Proving Temple's hypothesis for ¹A₁, ³A₁ and ³B₂ in BeH₂⁴⁺ (isosceles triangle with apex angle 90°, R = 2 bohr)

Two electrons move in the continuum around fixed nuclei: H(1) and H(2) are each a distance R from Be, at an angle of 90°, where R = 2. In atomic units Ĥ = h₁ + h₂ + 1/r₁₂, with h = −∇²/2 − 1/r_H(1) − 4/r_Be − 1/r_H(2). Energies omit the nuclear repulsion, 2·4/2 + 1/2.828 ≈ 4.354. The point group is C2v, with H(1) at (0, 1.41, −0.94), Be at (0, 0, 0.47) and H(2) at (0, −1.41, −0.94). In each of the sectors ¹A₁ (totally symmetric), ³A₁ and ³B₂ (transforming like y), the levels are E₀ ≤ E₁ ≤ …, with each multiplet counted once. How much repulsion must a bound on E₁ keep for Temple's inequality to bound E₀?

Bounds are rounded outwards (lower ones and ρ down, upper ones up). Gaps and widths come from the printed numbers, and the gaps are rounded up.

For a normalized ψ of K symmetrized correlated Gaussians, λ = ⟨Ĥ⟩ is an upper bound and r = (Ĥ − λ)ψ is the residual. If λ < ρ ≤ E₁, then (Ĥ − E₀)(Ĥ − ρ) ≥ 0, which gives Temple's E₀ ≥ λ − ‖r‖²/(ρ − λ). Even with half its kinetic energy, h is certified to stay above −18.5. So with T the electrons' kinetic energy and any s > 0, Ĥ + c ≥ (T + s)/2 for c = 37 + s/2. Dividing the product by Ĥ + c discounts the residual's short wavelengths, and gives the weighted bound E₀ ≥ λ − μ(ρ + c)/(ρ − λ) for a certified μ ≥ 2⟨r|(T + s)⁻¹|r⟩. Both norms are rounded up far enough to cover the rounding of λ.

The states of h below −0.83 are counted by the eigenvalues above 1 of its Birman–Schwinger kernel. Expanding that in 1950 Sturmians, with a bound on the rest, shows that eigenvalue number 31 is at most 0.965, so there are only 30: 13×a₁ + 7×b₂ + 7×b₁ + 3×a₂. Gaussian orbitals |i⟩ approximate those, and 7×a₁ + 4×b₂ + 3×b₁ + a₂ more, marked °, allow for correlation. Bounds on their residuals prove h ≥ Σ eᵢ|i⟩⟨i| − 0.83(1 − P), where P projects on all 45. These are the main ones used below, with their radius about the centre of charge, their mean inverse distance from each kind of centre (which shows where they sit) and their e:

orbital | √⟨r²⟩ | ⟨1/r_H(1)⟩ | ⟨1/r_Be⟩ | e
1a₁ | 0.635 | 0.50 | 4.00 | −9.005
2a₁ | 1.32 | 0.71 | 0.94 | −3.322
1b₂ | 1.42 | 0.63 | 0.93 | −3.120
3a₁ | 1.7 | 0.40 | 1.04 | −2.777
2b₂ | 2.0 | 0.76 | 0.66 | −2.185
4a₁ | 2.1 | 0.69 | 0.69 | −2.015
6a₁ | 2.6 | 0.40 | 0.51 | −1.625
3b₂ | 2.8 | 0.38 | 0.50 | −1.573
7a₁ | 3.3 | 0.28 | 0.50 | −1.414
4b₂ | 3.2 | 0.41 | 0.39 | −1.182
5b₂ | 3.7 | 0.36 | 0.35 | −1.136
13a₁ | 5.5 | 0.20 | 0.30 | −0.862
8b₂° | 3.0 | 0.54 | 0.71 | −0.522
16a₁° | 2.8 | 0.38 | 0.97 | −0.263
11b₂° | 1.0 | 0.51 | 2.71 | 3.077
19a₁° | 0.98 | 0.53 | 2.99 | 3.539
20a₁° | 0.92 | 0.49 | 6.21 | 5.928

Without repulsion a configuration has its bare energy, the sum of its e. A state with an electron outside P is only known to lie above −9.005 − 0.83 = −9.835, a ceiling on every bound from these orbitals. Bazley's projection restores part of the repulsion: by Cauchy–Schwarz, 1/r₁₂ is at least the operator that is (Q r₁₂ Q)⁻¹ on a set Q of configurations and 0 elsewhere, so that replacement lowers every level. A bound is set either by an eigenvalue of the matrix inside Q or by something left outside. Q starts from the lowest two configurations. Each later step adds the lowest one outside if that holds the bound down, and otherwise the one that gains most at that step. The first few give a certificate: with their bare energies D on a diagonal and a rounded matrix M ≥ Q r₁₂ Q, completing squares in D + M⁻¹ − x leaves as many negative ones as there are eigenvalues below x. That is done with the exact M⁻¹ and shown rounded, without terms under 0.0005, and rounding M and x can leave it a little below the table's row for the same configurations. The conclusions use each table's last row, and not these short certificates. Each table also shows how far below λ the two bounds on E₀ fall with that ρ, rounded up.

¹A₁ has 20·21/2 (a₁⊗a₁) + 11·12/2 (b₂⊗b₂) + 10·11/2 (b₁⊗b₁) + 4·5/2 (a₂⊗a₂) = 341 configurations. With K = 128 (11 s), λ = −15.65906940, ‖r‖² = 1.09, s = 10, c = 42 and μ = 1.03×10⁻⁶.

added to Q | its bare energy | ρ set by | ρ | ρ − λ | Temple gap | weighted gap
nothing |  | 1a₁ 2a₁ | −12.327 | 3.33206940 | 0.328 | 0.00000918
(1a₁)² | −9.005 − 9.005 = −18.010 | 1a₁ 2a₁ | −12.327 | 3.33206940 | 0.328 | 0.00000918
1a₁ 2a₁ | −9.005 − 3.322 = −12.327 | 1a₁ 3a₁ | −11.782 | 3.87706940 | 0.282 | 0.00000803
1a₁ 3a₁ | −9.005 − 2.777 = −11.782 | Q's matrix | −11.630 | 4.02906940 | 0.271 | 0.00000777
1a₁ 4a₁ | −9.005 − 2.015 = −11.020 | Q's matrix | −11.601 | 4.05806940 | 0.269 | 0.00000772
1a₁ 6a₁ | −9.005 − 1.625 = −10.630 | Q's matrix | −11.595 | 4.06406940 | 0.269 | 0.00000771
1a₁ 19a₁° | −9.005 + 3.539 = −5.466 | Q's matrix | −11.588 | 4.07106940 | 0.268 | 0.00000770
all 341 |  | Q's matrix | −11.526 | 4.13306940 | 0.264 | 0.00000760

Dropping the repulsion already gives ρ > λ. For the first three, with x = −11.631:

rows of M | rows of M⁻¹, to four decimals | diagonal of D + M⁻¹ − x
0.548  −0.108  0.115 | 1.8805  0.1257  −0.1474 | −4.4985
−0.108  1.463  −0.130 | 0.1257  0.6978  0.0562 | 0.0018
0.115  −0.130  1.356 | −0.1474  0.0562  0.7554 | 0.6044

The quadratic form is about −4.498(v₁ − 0.028v₂ + 0.033v₃)² + 0.609(v₃ + 0.086v₂)² + 0.0009v₂². Outside Q nothing is below 1a₁ 4a₁ at −11.020, so E₁ ≥ −11.631, against the table's −11.630.

³A₁ has 20·19/2 (a₁⊗a₁) + 11·10/2 (b₂⊗b₂) + 10·9/2 (b₁⊗b₁) + 4·3/2 (a₂⊗a₂) = 296 configurations. With K = 256 (38 s), λ = −11.588556, ‖r‖² = 1.15, s = 10, c = 42 and μ = 5.60×10⁻⁶.

added to Q | its bare energy | ρ set by | ρ | ρ − λ | Temple gap | weighted gap
nothing |  | 1a₁ 3a₁ | −11.782 | −0.193444 | no bound | no bound
1a₁ 2a₁ | −9.005 − 3.322 = −12.327 | Q's matrix | −11.662 | −0.073444 | no bound | no bound
1a₁ 3a₁ | −9.005 − 2.777 = −11.782 | Q's matrix | −11.061 | 0.527556 | 2.18 | 0.000329
1a₁ 7a₁ | −9.005 − 1.414 = −10.419 | Q's matrix | −11.043 | 0.545556 | 2.11 | 0.000318
1a₁ 16a₁° | −9.005 − 0.263 = −9.268 | Q's matrix | −11.036 | 0.552556 | 2.09 | 0.000314
1a₁ 13a₁ | −9.005 − 0.862 = −9.867 | Q's matrix | −11.027 | 0.561556 | 2.05 | 0.000309
1a₁ 20a₁° | −9.005 + 5.928 = −3.077 | Q's matrix | −11.023 | 0.565556 | 2.04 | 0.000307
all 296 |  | Q's matrix | −10.985 | 0.603556 | 1.91 | 0.000288

In this order it takes two configurations to lift ρ above λ. For the first three, with x = −11.044:

rows of M | rows of M⁻¹, to four decimals | diagonal of D + M⁻¹ − x
1.505  −0.108  0.003 | 0.6683  0.0533  0.0066 | −0.6147
−0.108  1.403  −0.393 | 0.0533  0.7453  0.1015 | 0.0073
0.003  −0.393  2.883 | 0.0066  0.1015  0.3607 | 0.9857

The quadratic form is about 0.986(v₃ + 0.007v₁ + 0.103v₂)² − 0.615(v₁ − 0.086v₂)² + 0.0013v₂². Outside Q nothing is below 1a₁ 4a₁ at −11.020, so E₁ ≥ −11.044, against the table's −11.043.

³B₂ has 20·11 (a₁⊗b₂) + 10·4 (b₁⊗a₂) = 260 configurations. With K = 256 (49 s), λ = −11.348730, ‖r‖² = 0.982, s = 10, c = 42 and μ = 3.16×10⁻⁶.

added to Q | its bare energy | ρ set by | ρ | ρ − λ | Temple gap | weighted gap
nothing |  | 1a₁ 2b₂ | −11.190 | 0.158730 | 6.19 | 0.000614
1a₁ 1b₂ | −9.005 − 3.120 = −12.125 | 1a₁ 2b₂ | −11.190 | 0.158730 | 6.19 | 0.000614
1a₁ 2b₂ | −9.005 − 2.185 = −11.190 | Q's matrix | −10.644 | 0.704730 | 1.40 | 0.000141
1a₁ 8b₂° | −9.005 − 0.522 = −9.527 | Q's matrix | −10.634 | 0.714730 | 1.38 | 0.000139
1a₁ 5b₂ | −9.005 − 1.136 = −10.141 | Q's matrix | −10.623 | 0.725730 | 1.36 | 0.000137
1a₁ 4b₂ | −9.005 − 1.182 = −10.187 | Q's matrix | −10.615 | 0.733730 | 1.34 | 0.000136
1a₁ 11b₂° | −9.005 + 3.077 = −5.928 | Q's matrix | −10.611 | 0.737730 | 1.34 | 0.000135
all 260 |  | Q's matrix | −10.584 | 0.764730 | 1.29 | 0.000130

Dropping the repulsion already gives ρ > λ. For the first three, with x = −10.635:

rows of M | rows of M⁻¹, to four decimals | diagonal of D + M⁻¹ − x
1.427  −0.369  −0.083 | 0.7397  0.1415  0.0404 | −0.7503
−0.369  2.011  −0.289 | 0.1415  0.5326  0.0654 | −0.0224
−0.083  −0.289  2.535 | 0.0404  0.0654  0.4032 | 1.5112

The quadratic form is about 1.511(v₃ + 0.027v₁ + 0.043v₂)² − 0.751(v₁ − 0.186v₂)² + 0.0008v₂². Outside Q nothing is below 1a₁ 3b₂ at −10.578, so E₁ ≥ −10.635, against the table's −10.634.

Below, E₀ is enclosed by λ and the smallest gap. Separate Ritz calculations bound E₁ from above. The width of E₀'s enclosure is given relative to the ionization energy (the ion's ground energy, from a separate trial function, less this level's upper bound: −9.001 + 15.659 = 6.658 for ¹A₁, −9.001 + 11.588 = 2.587 for ³A₁, −9.001 + 11.348 = 2.347 for ³B₂).

sector | leading configurations of E₀ → E₁ (uncertified) | E₀ | width | E₁ | E₁ − E₀
¹A₁ | (1a₁)² (98%) → 1a₁ 2a₁ (92%) | [−15.65907700, −15.65906940] | 0.00011% | [−11.526, −11.503] | [4.133, 4.157]
³A₁ | 1a₁ 2a₁ (95%) → 1a₁ 3a₁ (94%) | [−11.588844, −11.588556] | 0.011% | [−10.985, −10.973] | [0.603, 0.616]
³B₂ | 1a₁ 1b₂ (93%) → 1a₁ 2b₂ (91%) | [−11.348860, −11.348730] | 0.0055% | [−10.584, −10.566] | [0.764, 0.783]

The second Ritz value of ψ's Gaussians, −11.424 in ¹A₁ and −10.971 in ³A₁, is above E₁ and would be a false ρ. The lowest triplet is ³A₁, as the same methods give ³B₂ ≥ −11.348860, ³B₁ ≥ −11.085 and ³A₂ ≥ −10.241.